The anatomy of a DQG certificate for formaldonitrone (H₂CNHO) with C–N at 1.6 Å, (8e, 7o)

The model geometry is planar Cs, with these bond lengths in Å: C–N 1.30; N–O 1.24; C–H1 1.08; C–H2 1.08; N–H3 1.03. Angles: O–N–C 129°, H1–C–N 118°, H2–C–N 118°, H3–N–C 115°. Dihedral: H1–C–N–O 0°. From there C–N is set to 1.6 Å, the pieces moving rigidly. H is the Coulomb Hamiltonian of 8 electrons in the 7 natural orbitals of a ¹A′ CASSCF/cc-pVDZ solution, with 8 inner orbitals (8 a′) kept full. This finite model is defined by its integrals in double precision, and its lower bounds say nothing about the continuum.

Orbitals (Cs labels; main atomic weights):
1 (a″): π(N–O); N 2p 57%, O 2p 39%
2 (a′): σ(C–H2); H2 1s 42%, C 2p 34%
3 (a′): σ(C–N); N 2p 42%, C 2p 33%
4 (a″): mixed π; C 2p 56%, O 2p 34%
5 (a″): π*(C–N, N–O); C 2p 40%, N 2p 33%
6 (a′): σ*(C–N); C 2p 37%, N 2p 23%, C 2s 20%
7 (a′): σ*(C–H2); H2 1s 53%, C 2p 31%

The determinant Φ with occupations |2222000⟩ lies at −168.7374 hartree. E is H's lowest singlet eigenvalue, in millihartree (mEh) from there, and −E will be called the correlation energy. Which spin and symmetry blocks of the D, Q and G conditions carry the lower bound, and which squares hold its slack?

Energy bounds are rounded outwards (lower ones down, upper ones up). The gaps and percentages that follow come from the printed numbers, except the channels' shares in Φ and Ψ, which are rounded to add up to 100%.

⟨H⟩ is linear in the one- and two-electron density matrices (the moments), so its minimum under conditions that every state obeys is a lower bound, here certified in interval arithmetic. The minimizing moments are called the optimum. With annihilators a, occupations n = a†a and their total N, ⟨B†B⟩ ≥ 0 for any linear combination B of monomials aa (D), a†a† (Q) or a†a (G). For aaa (T1) or a†aa (T2), the three-electron terms cancel in ⟨B†B + BB†⟩ ≥ 0. T2′ is ⟨B†B + CC†⟩ ≥ 0, where C is of type a†aa and B adds single annihilators to it. The moments are spin-invariant, and obey the sum rules ⟨X(N − 8)⟩ = ⟨XS_z⟩ = 0 for X = 1 or a†a. So the 8 electrons form 10 singlet and 18 triplet pairs, and the 6 holes 6 and 9. The singlet operators are P(p,q) = (a_p↑a_q↓ + a_q↑a_p↓)/√2, P(p,p) = a_p↑a_p↓ and C(p,q) = (a†_p↑a_q↑ + a†_p↓a_q↓)/√2, and the triplets are represented by R(p,q) = a_p↑a_q↑ and M(p,q) = a†_p↑a_q↓. Each condition thus splits into a singlet and a triplet channel, which are matrices with a row for each operator.

Full CI (254 ¹A′ functions) gives a state Ψ with the leading weights |2222000⟩ 0.858, |2220200⟩ 0.095, |2211110⟩ 0.011, |2202020⟩ 0.0088, |0222200⟩ 0.0055, |2022002⟩ 0.0052 and occupations 1.983, 1.980, 1.958, 1.786, 0.231, 0.044, 0.018. Ψ proves E ≤ −131.888 and is numerically exact, so a lower bound's gap to that is its own slack. DQG gives E ≥ −141.05 in 0.09 s, a gap of 9.162 mEh, or 6.9% of the correlation energy.

The multipliers found write H − L = Σ w B†B, with L the bound and w ≥ 0 in mEh, up to the sum rules and the spin average. So in Φ the squares add up to −L = 141.05 mEh. These are the largest, with the leading terms of each normalized B (all such details are uncertified).
block | terms of B that annihilate Φ | its other terms | w | ⟨B†B⟩ in Φ | product
G singlet A′ | 0.55 C(3,6) − 0.45 C(7,7) − 0.25 C(4,5) + … | −0.42 C(2,2) + 0.21 C(1,1) + 0.18 C(3,3) − 0.15 C(5,4) + 0.10 C(6,3) + … | 1348 | 0.034 | 45.8
G singlet A′ | 0.85 C(2,7) + 0.23 C(2,6) + 0.20 C(3,6) + … | 0.16 C(2,2) − 0.11 C(3,3) + 0.09 C(7,2) − 0.08 C(5,4) + 0.06 C(6,3) + … | 965 | 0.020 | 19.3
Q singlet A′ | 0.54 P†(1,4) + 0.50 P†(1,1) − 0.45 P†(1,5) + … | 0.16 P†(5,5) | 731 | 0.026 | 19.0
G triplet A′ | 0.60 M(4,5) + 0.33 M(5,5) + 0.33 M(1,5) + … | −0.21 M(5,4) − 0.03 M(5,1) + … | 231 | 0.047 | 10.9
That is 67% of the sum.

In Ψ they add up to the gap, and the bound would be exact if every B annihilated Ψ. These are the largest there.
block | terms of B that annihilate Φ | its other terms | w | ⟨B†B⟩ in Ψ | product
G singlet A′ | 0.55 C(3,6) − 0.45 C(7,7) − 0.25 C(4,5) + … | −0.42 C(2,2) + 0.21 C(1,1) + 0.18 C(3,3) − 0.15 C(5,4) + 0.10 C(6,3) + … | 1348 | 0.00086 | 1.16
G singlet A″ | 0.63 C(5,6) + 0.45 C(1,3) − 0.30 C(1,6) + … | 0.03 C(6,4) − 0.02 C(5,2) + 0.01 C(7,4) − 0.01 C(6,1) | 228 | 0.0026 | 0.593
G singlet A′ | 0.66 C(3,6) − 0.41 C(2,7) + 0.28 C(7,7) + … | 0.30 C(2,2) − 0.12 C(4,4) − 0.09 C(1,1) − 0.09 C(3,3) + 0.08 C(6,3) + … | 542 | 0.00097 | 0.526
G singlet A′ | 0.43 C(6,6) + 0.42 C(4,5) − 0.34 C(5,5) + … | 0.42 C(3,3) − 0.33 C(4,4) − 0.20 C(1,1) + 0.12 C(5,4) + 0.11 C(2,2) + … | 270 | 0.0019 | 0.513
That is 30% of the sum.

Each channel's share of those two sums, over all its squares before rounding, and the bound without it:
channel | rows | in Φ | in Ψ | E ≥ without it | factor on the gap
D singlet | 28 | 4% | 3% | −143.94 | ×1.32
D triplet | 21 | < 1% | 1% | −141.06 | ×1.00
Q singlet | 28 | 21% | 12% | −163.0 | ×3.40
Q triplet | 21 | < 1% | 9% | −143.27 | ×1.24
G singlet | 49 | 57% | 59% | −416 | ×31.0
G triplet | 49 | 18% | 16% | −147.41 | ×1.69

Without the G singlet, the optimum violates G, for example on orbitals 3 [σ(C–N)], 4 [mixed π], 5 [π*(C–N, N–O)] and 6 [σ*(C–N)]. Take B₁ = a†₅↑a₄↑, B₂ = a†₄↓a₅↓ and B₃ = a†₃↑a₆↑.
rounded mean of | Ψ | optimum
B₁†B₁ = n₄↑(1−n₅↑) = n₄↑ − n₄↑n₅↑ | 0.883 | 0.836
B₂†B₂ = (1−n₄↓)n₅↓ = n₅↓ − n₄↓n₅↓ | 0.105 | 0.135
B₃†B₃ = (1−n₃↑)n₆↑ = n₆↑ − n₃↑n₆↑ | 0.019 | 0.115
B₁†B₂ = a†₄↑a₅↑a†₄↓a₅↓ = a†₄↑a†₄↓a₅↓a₅↑ | −0.293 | −0.327
B₁†B₃ = a†₄↑a₅↑a†₃↑a₆↑ = −a†₃↑a†₄↑a₆↑a₅↑ | 0.030 | 0.280
B₂†B₃ = a†₅↓a₄↓a†₃↑a₆↑ = −a†₃↑a†₅↓a₆↑a₄↓ | −0.012 | 0.013
For B = B₁ + 2B₂ − 2B₃, the last column gives ⟨B†B⟩ = 0.836 + 4×0.135 + 4×0.115 − 4×0.327 − 4×0.280 − 8×0.013 = −0.696, against 0.183 in Ψ.

Without the Q singlet, the optimum violates Q, for example on orbitals 1 [π(N–O)], 4 [mixed π] and 5 [π*(C–N, N–O)]. Take B₁ = a†₅↑a†₅↓, B₂ = a†₄↑a†₄↓ and B₃ = a†₁↑a†₁↓.
rounded mean of | Ψ | optimum
B₁†B₁ = (1−n₅↑)(1−n₅↓) = 1 − n₅↑ − n₅↓ + n₅↑n₅↓ | 0.875 | 0.815
B₂†B₂ = (1−n₄↑)(1−n₄↓) = 1 − n₄↑ − n₄↓ + n₄↑n₄↓ | 0.100 | 0.115
B₃†B₃ = (1−n₁↑)(1−n₁↓) = 1 − n₁↑ − n₁↓ + n₁↑n₁↓ | 0.006 | 0.008
B₁†B₂ = a₅↓a₅↑a†₄↑a†₄↓ = a†₄↑a†₄↓a₅↓a₅↑ | −0.293 | −0.324
B₁†B₃ = a₅↓a₅↑a†₁↑a†₁↓ = a†₁↑a†₁↓a₅↓a₅↑ | −0.070 | −0.139
B₂†B₃ = a₄↓a₄↑a†₁↑a†₁↓ = a†₁↑a†₁↓a₄↓a₄↑ | 0.023 | −0.041
For B = B₁ + 2B₂ + 2B₃, the last column gives ⟨B†B⟩ = 0.815 + 4×0.115 + 4×0.008 − 4×0.324 − 4×0.139 − 8×0.041 = −0.873, against 0.031 in Ψ.

Without the G triplet, the optimum violates G, for example on orbitals 1 [π(N–O)] and 2 [σ(C–H2)]. Take B₁ = a†₂↑a₂↓ and B₂ = a†₁↑a₁↓.
rounded mean of | Ψ | optimum
B₁†B₁ = (1−n₂↑)n₂↓ = n₂↓ − n₂↑n₂↓ | 0.0023 | 0.0004
B₂†B₂ = (1−n₁↑)n₁↓ = n₁↓ − n₁↑n₁↓ | 0.0027 | 0.0003
B₁†B₂ = a†₂↓a₂↑a†₁↑a₁↓ = a†₁↑a†₂↓a₂↑a₁↓ | 0.0000 | 0.0019
In the last column the cross term's size exceeds the Cauchy–Schwarz limit √(0.0004×0.0003) = 0.0003. For B = B₁ − B₂, ⟨B†B⟩ = 0.0004 + 0.0003 − 2×0.0019 = −0.0031, against 0.0050 in Ψ.

Without the D singlet, the optimum violates D, for example on orbitals 4 [mixed π], 5 [π*(C–N, N–O)] and 7 [σ*(C–H2)]. Take B₁ = a₄↓a₄↑, B₂ = a₅↓a₅↑ and B₃ = a₇↓a₇↑.
rounded mean of | Ψ | optimum
B₁†B₁ = n₄↑n₄↓ | 0.885 | 0.884
B₂†B₂ = n₅↑n₅↓ | 0.106 | 0.110
B₃†B₃ = n₇↑n₇↓ | 0.007 | 0.008
B₁†B₂ = a†₄↑a†₄↓a₅↓a₅↑ | −0.293 | −0.300
B₁†B₃ = a†₄↑a†₄↓a₇↓a₇↑ | −0.004 | −0.040
B₂†B₃ = a†₅↑a†₅↓a₇↓a₇↑ | 0.002 | −0.010
For B = B₁ + 2B₂ + 2B₃, the last column gives ⟨B†B⟩ = 0.884 + 4×0.110 + 4×0.008 − 4×0.300 − 4×0.040 − 8×0.010 = −0.084, against 0.165 in Ψ.

Without the Q triplet, the optimum violates Q, for example on orbitals 3 [σ(C–N)] and 6 [σ*(C–N)]. For B = a†₃↑a†₆↑, B†B = (1−n₃↑)(1−n₆↑) = 1 − n₃↑ − n₆↑ + n₃↑n₆↑ has the mean 0.002 in Ψ, but −0.003 in that optimum.

Dropping a single symmetry block of G gives these lower bounds, and factors on the gap.
symmetry | rows | singlet | triplet
A′ | 25 | −416 (×31.0) | −147.36 (×1.69)
A″ | 24 | −145.39 (×1.47) | −141.08 (×1.00)

Adding three-index channels to DQG, one at a time:
added | rows | E ≥ | gap closed | seconds
T1 doublet | 112 | −135.15 | 64% | 0.2
T1 quartet | 35 | −139.91 | 12% | 0.1
T2′ doublet | 350 | −132.341 | 95% | 1.0
T2′ quartet | 147 | −134.89 | 67% | 0.2
all four | 644 | −132.341 | 95% | 1.3